Bounds without integrals for a cosine potential between two walls

(a) A particle on 0 < θ < π, with ψ = 0 at both ends, has H = −d²/dθ² + V with V = −10 cos 2θ − 4 cos 3θ (ħ²/2m = 1). E₀ is its lowest energy. Enclose E₀ between the extremes of local energies.
(b) As in (a), with V = −10 cos 2θ − 6 cos 3θ.
(c) As in (a), with V = −10 cos 2θ − 10 cos 3θ.

Bounds are rounded outwards (lower ones down, upper ones up). Gaps and percentages come from the rounded numbers as printed.

(a) Writing ψ = f(θ) sin θ turns H into −∇² + V on f, where ∇²f = f″ + 2f′ cot θ, with weight sin²θ, and V gains the constant 1. With c = cos θ ∈ [−1, 1] and the constant 1 included, V = −16c³ − 20c² + 12c + 11.

The positive function φ = exp(−∫W dθ) has the local energy U = Hφ/φ = V + div W − W², where div W = W′ + 2W cot θ. Barta's inequality gives E₀ ≥ inf U. If φ has finite energy, its energy is an average of U, so E₀ ≤ sup U too.

With W = (bc² + ac) sin θ, U = b²c⁶ + 2abc⁵ + (a² − b²)c⁴ + (−2ab + 5b − 16)c³ + (−a² + 4a − 20)c² + (12 − 2b)c + 11 − a, and inf U is largest near a = 4.23 and b = 2.33. For W = (2c² + 4c) sin θ,
  div W = 10c³ + 16c² − 4c − 4 and W² = −4c⁶ − 16c⁵ − 12c⁴ + 16c³ + 16c²
  U = 4c⁶ + 16c⁵ + 12c⁴ − 22c³ − 20c² + 8c + 7
  U + 3/8 = (c + 3/4)²[4(c² + 5c/4 − 5/3)² + (11/6)(c − 37/44)² + 1621/34848] + (961/7744)(c + 107/62)² ≥ 0
so E₀ ≥ −3/8 > −0.4.

The same form can make sup U small instead. For W = (2c² + 9c/2) sin θ,
  div W = 10c³ + 18c² − 4c − 9/2 and W² = −4c⁶ − 18c⁵ − 65c⁴/4 + 18c³ + 81c²/4
  U = 4c⁶ + 18c⁵ + 65c⁴/4 − 24c³ − 89c²/4 + 8c + 13/2
  36/5 − U = (c − 3/20)²[(1 − c)[(c + 1)[4(c + 12/5)² + 72/25] + 168/125] + 209/250] + (353c/12500 + 271/4000) ≥ 0
so E₀ ≤ 36/5 = 7.2. Here φ is smooth and bounded.

With W = (kc² + bc + a) sin θ, U = k²c⁶ + 2bkc⁵ + (2ak + b² − k²)c⁴ + (2ab − 2bk + 5k − 16)c³ + (a² − 2ak − b² + 4b − 20)c² + (−2ab + 3a − 2k + 12)c − a² − b + 11, and inf U is largest near a = −0.891, b = 3.63 and k = 2.65. For W = (8c²/3 + 11c/3 − 5/6) sin θ,
  div W = 40c³/3 + 44c²/3 − 47c/6 − 11/3 and W² = −64c⁶/9 − 176c⁵/9 − 17c⁴/9 + 77c³/3 + 299c²/36 − 55c/9 + 25/36
  U = 64c⁶/9 + 176c⁵/9 + 17c⁴/9 − 85c³/3 − 491c²/36 + 185c/18 + 239/36
  U − 3/8 = (c + 4/5)²[(c − 17/20)²[(c + 1)(64c/9 + 592/45) + 421/1200] + (1/16)(c − 217/500)² + 211/93750] + c²/16 + (c/3125 + 239/25000) ≥ 0
so E₀ ≥ 3/8 > 0.3.

So 0.3 ≤ E₀ ≤ 7.2, a gap of 46% of the zero-point energy (15.1). Numerically (uncertified) E₀ ≈ 1.08. On the same scale the lower bounds −0.4 and 0.3 miss it by 9.8% and 5.2%, and the upper by 41%.

(b) With c = cos θ ∈ [−1, 1] and the constant 1 included, V = −24c³ − 20c² + 18c + 11.

With W = (bc² + ac) sin θ, U = b²c⁶ + 2abc⁵ + (a² − b²)c⁴ + (−2ab + 5b − 24)c³ + (−a² + 4a − 20)c² + (18 − 2b)c + 11 − a, and inf U is largest near a = 4.33 and b = 3.34. For W = (3c² + 9c/2) sin θ,
  div W = 15c³ + 18c² − 6c − 9/2 and W² = −9c⁶ − 27c⁵ − 45c⁴/4 + 27c³ + 81c²/4
  U = 9c⁶ + 27c⁵ + 45c⁴/4 − 36c³ − 89c²/4 + 12c + 13/2
  U + 4/3 = (c + 2/3)²[9(c² + 5c/6 − 5/4)² + (7/2)(c − 83/84)² + 841/7392] + (1/22)(c − 5/9)² ≥ 0
so E₀ ≥ −4/3 > −1.4.

The same form can make sup U small instead. For W = (2c² + 5c) sin θ,
  div W = 10c³ + 20c² − 4c − 5 and W² = −4c⁶ − 20c⁵ − 21c⁴ + 20c³ + 25c²
  U = 4c⁶ + 20c⁵ + 21c⁴ − 34c³ − 25c² + 14c + 6
  1022/125 − U = (c − 1/5)²[(c + 1)[(1 − c)[4(c + 27/10)² + 108/25] + 184/125] + 57/125] + (2374/3125)(1 − c) ≥ 0
so E₀ ≤ 1022/125 < 8.2. Here φ is smooth and bounded.

So −1.4 ≤ E₀ ≤ 8.2, a gap of 59% of the zero-point energy (16.4). Numerically (uncertified) E₀ ≈ 0.40. On the same scale the lower bound misses it by 11%, and the upper by 48%.

(c) With c = cos θ ∈ [−1, 1] and the constant 1 included, V = −40c³ − 20c² + 30c + 11.

With W = (bc² + ac) sin θ, U = b²c⁶ + 2abc⁵ + (a² − b²)c⁴ + (−2ab + 5b − 40)c³ + (−a² + 4a − 20)c² + (30 − 2b)c + 11 − a, and inf U is largest near a = 4.57 and b = 5.13. For W = (5c² + 4c) sin θ,
  div W = 25c³ + 16c² − 10c − 4 and W² = −25c⁶ − 40c⁵ + 9c⁴ + 40c³ + 16c²
  U = 25c⁶ + 40c⁵ − 9c⁴ − 55c³ − 20c² + 20c + 7
  U + 4 = (c + 3/4)²[(c − 4/5)²[25(c + 17/20)² + 57/8] + (20757/6400 − 247c/80)] + (31c/512 + 443/4096) ≥ 0
so E₀ ≥ −4.

The same form can make sup U small instead. For W = (10c²/3 + 6c) sin θ,
  div W = 50c³/3 + 24c² − 20c/3 − 6 and W² = −100c⁶/9 − 40c⁵ − 224c⁴/9 + 40c³ + 36c²
  U = 100c⁶/9 + 40c⁵ + 224c⁴/9 − 190c³/3 − 32c² + 70c/3 + 5
  9 − U = (c + 1)(1 − c)[(c − 1/5)²[(100/9)(c + 2)² + 44/9] + 4(c − 121/180)² + 71/324] ≥ 0
so E₀ ≤ 9. Here φ is smooth and bounded.

So −4.0 ≤ E₀ ≤ 9.0, a gap of 70% of the zero-point energy (18.6). Numerically (uncertified) E₀ ≈ −1.41. On the same scale the lower bound misses it by 14%, and the upper by 56%.